Testing seven moments of four fermion modes

The c are fermion operators, and n = c†c. Does any state have these means?
  (a) ⟨n₂⟩ = 0.35, ⟨n₄⟩ = 0.55, ⟨n₁n₂⟩ = 0.15, ⟨n₁n₃⟩ = 0.25, ⟨n₂n₃⟩ = 0.15, ⟨n₄c†₁c₂⟩ = −0.2, ⟨n₄c†₂c₃⟩ = 0.4
  (b) ⟨n₂⟩ = 0.42, ⟨n₄⟩ = 0.52, ⟨n₁n₂⟩ = 0, ⟨n₁n₃⟩ = 0.08, ⟨n₂n₃⟩ = 0.1, ⟨n₄c†₁c₂⟩ = −0.26, ⟨n₄c†₂c₃⟩ = 0.42
  (c) ⟨n₂⟩ = 0.72, ⟨n₄⟩ = 0.34, ⟨n₁n₂⟩ = 0.32, ⟨n₁n₃⟩ = 0.02, ⟨n₂n₃⟩ = 0.32, ⟨n₄c†₁c₂⟩ = −0.18, ⟨n₄c†₂c₃⟩ = 0.12
  (d) ⟨n₂⟩ = 0.48, ⟨n₄⟩ = 0.68, ⟨n₁n₂⟩ = 0.16, ⟨n₁n₃⟩ = 0, ⟨n₂n₃⟩ = 0.16, ⟨n₄c†₁c₂⟩ = 0.24, ⟨n₄c†₂c₃⟩ = −0.26

(a) For A = x₁·c†₂c₃c₁ + x₂·n₄c₁ + x₃·n₄c₃ with real x, every state has ⟨A†A + AA†⟩ = xᵀMx ≥ 0 (the T2 condition). Here Mᵢⱼ is the real part of ⟨Oᵢ†Oⱼ + OⱼOᵢ†⟩, for the operators O in A. The given means are real, so the adjoint of each operator has the same mean:
  M₁₁ = ⟨n₂⟩ − ⟨n₁n₂⟩ + ⟨n₁n₃⟩ − ⟨n₂n₃⟩; M₁₂ = ⟨n₄c†₂c₃⟩; M₁₃ = −⟨n₄c†₁c₂⟩
  M₂₂ = ⟨n₄⟩; M₂₃ = 0
  M₃₃ = ⟨n₄⟩
With the given numbers, M = [[0.3, 0.4, 0.2], [0.4, 0.55, 0], [0.2, 0, 0.55]]. No principal 2 × 2 minor is negative. Completing squares,
  20xᵀMx = (1/11)(8x₁ + 11x₂)² + (2/11)(x₁ + 22x₃)² − 77x₃².

The squared forms are independent, so a negative coefficient makes xᵀMx negative for some x, and no state has these means. For example, A = −n₄c₁ − n₄c₃ + 2c†₂c₃c₁ demands 4⟨n₂⟩ + 2⟨n₄⟩ − 4⟨n₁n₂⟩ + 4⟨n₁n₃⟩ − 4⟨n₂n₃⟩ + 4⟨n₄c†₁c₂⟩ − 4⟨n₄c†₂c₃⟩ ≥ 0, but 4·0.35 + 2·0.55 − 4·0.15 + 4·0.25 − 4·0.15 + 4·(−0.2) − 4·0.4 = −0.1.

(b) With the given numbers, M = [[0.4, 0.42, 0.26], [0.42, 0.52, 0], [0.26, 0, 0.52]]. Completing squares,
  50xᵀMx = (13/2)(x₁ + 2x₃)² + (1/6)(9x₁ + 14x₂)² − (20/3)x₂².

No state has these means: A = −n₄c₁ − n₄c₃ + 2c†₂c₃c₁ demands 4⟨n₂⟩ + 2⟨n₄⟩ − 4⟨n₁n₂⟩ + 4⟨n₁n₃⟩ − 4⟨n₂n₃⟩ + 4⟨n₄c†₁c₂⟩ − 4⟨n₄c†₂c₃⟩ ≥ 0, but 4·0.42 + 2·0.52 + 4·0.08 − 4·0.1 + 4·(−0.26) − 4·0.42 = −0.08.

(c) With the given numbers, M = [[0.1, 0.12, 0.18], [0.12, 0.34, 0], [0.18, 0, 0.34]]. Completing squares,
  50xᵀMx = (1/17)(6x₁ + 17x₂)² + (1/17)(9x₁ + 17x₃)² − (32/17)x₁².

No state has these means: A = −n₄c₁ − n₄c₃ + 2c†₂c₃c₁ demands 4⟨n₂⟩ + 2⟨n₄⟩ − 4⟨n₁n₂⟩ + 4⟨n₁n₃⟩ − 4⟨n₂n₃⟩ + 4⟨n₄c†₁c₂⟩ − 4⟨n₄c†₂c₃⟩ ≥ 0, but 4·0.72 + 2·0.34 − 4·0.32 + 4·0.02 − 4·0.32 + 4·(−0.18) − 4·0.12 = −0.12.

(d) With the given numbers, M = [[0.16, −0.26, −0.24], [−0.26, 0.68, 0], [−0.24, 0, 0.68]]. Completing squares,
  50xᵀMx = (2/17)(−6x₁ + 17x₃)² + (1/34)(−13x₁ + 34x₂)² − (41/34)x₁².

No state has these means: A = n₄c₁ + n₄c₃ + 3c†₂c₃c₁ demands 9⟨n₂⟩ + 2⟨n₄⟩ − 9⟨n₁n₂⟩ + 9⟨n₁n₃⟩ − 9⟨n₂n₃⟩ − 6⟨n₄c†₁c₂⟩ + 6⟨n₄c†₂c₃⟩ ≥ 0, but 9·0.48 + 2·0.68 − 9·0.16 − 9·0.16 − 6·0.24 + 6·(−0.26) = −0.2.